A two-dimensional exciton moving across a magnetic field

An electron and a hole with mass ratio m_h/m_e = 4 have pseudomomentum K = 1.5 across a field B = 0.5, which puts their guiding centres K/B = 3 apart. In units with reduced mass and Coulomb coupling 1, their relative motion has H = ½(p + A)² + 0.02(x − 3)² + 0.02y² − 1/r, with A = (−0.15y, 0.15x). Enclose E, the lowest level, in the 2D continuum.

Bounds, including intermediate ones, are rounded outwards (lower ones down, upper ones up), and each ε up to which W ≥ 0 is proved is rounded down. Gaps and percentages come from the printed numbers.

Expanded, H = H₀ − 1/r with H₀ = ½p² + 0.03125r² − 0.12x + 0.15L_z + 0.18. Its normal modes have Ω⁴ − 0.17Ω² + 0.0016 = 0, or Ω = 0.1 and 0.4. So its spectrum starts at E₀ = 0.25.

By the diamagnetic inequality, 0.4985(p + A)² − 1/r ≥ −2/0.997. The rest of H is at least 0.010, so E ≥ −1.997. Giving 0.275p² to the attraction puts its level n = 1/2 at −2/0.55. Then H₀ − 0.275p² has Ω⁴ − 0.10125Ω² + 3.1641e-5 = 0, or Ω = 0.01771 and 0.3177; and a classical minimum of −0.396, so it's at least −0.229. Together, E ≥ −3.866. From above, the trial function e^(−λr) with n, m = 1/2, 0 has ⟨H⟩ = 0.5λ² − 2λ + 0.18 + (3/64)/λ², and λ = 2 gives E ≤ −1.808.

To prove E ≥ ε, show that H − ε has no negative eigenvalue. For a share t of the kinetic energy, write H − ε = [t(p² + λ²)/2 − 1/r] + W. The bracket is diagonal in the Sturmians, which are Coulomb functions with the common exponent λ and ⟨1/r⟩ = 1. Its entries are tλn − 1, with n = radial nodes + |m| + ½, so only the first few are negative. If W ≥ 0, then W ≥ WP(PWP)⁻¹PW for any projector P (Aronszajn), and with P on a few Sturmians that leaves a finite matrix. For one function φ, with w = ⟨s, Wφ⟩ on each Sturmian s, the determinant changes sign, so that one negative eigenvalue is lifted, if ⟨φ, Wφ⟩ + Σw²/(tλn − 1) < 0. Sturmians left out of a table have w = 0.

Take t = 0.59, λ = 2 and ε = −1.815. Then H₀ − 0.295p² has Ω⁴ − 0.09625Ω² + 9.766e-6 = 0, or Ω = 0.010078 and 0.31008; and a classical minimum of −0.76464, so it's at least −0.60457. That is at least ε + tλ²/2 = −0.635, so W ≥ 0. For the single Sturmian φ with n, m = 1/2, 0, which L_z annihilates,
  Wφ = [0.41/r − 0.005 + 0.03125r² − 0.12x]φ.
The table has each operator's element between s and φ at λ = 1. By scaling, w is their sum with the weights −0.005/2 = −0.0025, 0.03125/2³ ≈ 0.0039063 and −0.12/2² = −0.03, plus 0.41 for s = φ.
s (n, m) | overlap | r² | x | w | tλn − 1 | w²/(tλn − 1)
1/2, 0 | 1/2 | 3/4 | 0 | 0.4117 | −0.41 | −0.4134
3/2, 0 | −1/2 | −9/4 | 0 | −0.007539 | 0.77 | 7.4e-5
3/2, 1 | 0 | 0 | 3√2/8 | −0.01591 | 0.77 | 3.3e-4
3/2, −1 | 0 | 0 | 3√2/8 | −0.01591 | 0.77 | 3.3e-4
5/2, 0 | 0 | 9/4 | 0 | 0.008789 | 1.95 | 4.0e-5
5/2, 1 | 0 | 0 | −√6/8 | 0.009186 | 1.95 | 4.3e-5
5/2, −1 | 0 | 0 | −√6/8 | 0.009186 | 1.95 | 4.3e-5
7/2, 0 | 0 | −3/4 | 0 | −0.002930 | 3.13 | 2.7e-6
The last column and ⟨φ, Wφ⟩ = 0.4117 add up to −8.4e-4 < 0. That lifts the bracket's only negative entry, so E ≥ −1.815.

Now P takes all Sturmians with n ≤ N. The upper bound is Rayleigh–Ritz's in the same shells, with its own λ, and both are checked in interval arithmetic.
N | functions | λ | t | lower | upper | gap/binding | seconds, given λ
1/2 | 1 | 2 | 0.59 | −1.8117 | −1.8082 | 0.0017 | 0.03
3/2 | 4 | 1.8 | 0.6 | −1.80966 | −1.809462 | 9.6e-5 | 0.02
5/2 | 9 | 2 | 0.59 | −1.8095519 | −1.8095445 | 3.6e-6 | 0.03
9/2 | 25 | 2 | 0.59 | −1.8095482752 | −1.8095482681 | 3.4e-9 | 0.04
The binding energy obeys 2.0595482681 ≤ E₀ − E ≤ 2.0595482752, and relative gaps use its lower end. The earlier lower bounds fall short of the best upper one by 9.1% (diamagnetic inequality), 99.8% (shared kinetic energy) and 0.26% (one-function projection).

Perturbation theory from −2 adds 0.1917188 at first order, and −1.516342e-4 (|m| = 0) and −0.00118125 (|m| = 1) at second order. Its total, −1.8096141, is below the best lower bound by 0.0032% of the binding energy.

At N = 3/2 and λ = 1.8, a small t leaves more Sturmians with tλn < 1, and a large t makes W ≥ 0 fail sooner:
t | 1/(tλ) | W ≥ 0 is proved up to ε = | lower
0.06 | 9.26 | 0.138 | none found
0.1 | 5.56 | 0.063 | none found
0.3 | 1.85 | −0.335 | −1.81038
0.6 | 0.926 | −1.786 | −1.80966
0.61 | 0.911 | −2.150 | −2.150

The best Ritz function's moments (uncertified), with the first trial's in brackets, are ⟨1/r⟩ ≈ 4.02 (4.00), ⟨x²⟩ ≈ 0.185 (0.188), ⟨y²⟩ ≈ 0.183 (0.188), ⟨x⟩ ≈ 0.0188 (0) and ⟨L_z⟩ ≈ −7.37e-5 (0). The weights of abs(m) = 0 and 1 are 0.99948 and 5.2e-4.

Varying m_h/m_e, which leaves E₀ the same:
m_h/m_e | binding at least | at most
1.25 | 1.9633 | 1.9634
2 | 1.9905 | 1.9906
4 | 2.0595 | 2.0596
5 | 2.0830 | 2.0831

The lowest level of H + gx is concave in g, and its slope is the mean ⟨x⟩. So the chords between lower bounds at ±g and E ≤ −1.8095482681 enclose that mean.
g | lower at g | lower at −g | mean ≥ | ≤
0.04 | −1.8089235247 | −1.8104266397 | 0.0156 | 0.0220
0.004 | −1.8094744407 | −1.8096246450 | 0.01845 | 0.01910
0.0004 | −1.8095407777 | −1.8095557980 | 0.018726 | 0.018825
The exciton's velocity is dE/dK = 0.08·(3 − ⟨x⟩), so 0.2384940 ≤ dE/dK ≤ 0.2385020, against 0.24 without the field.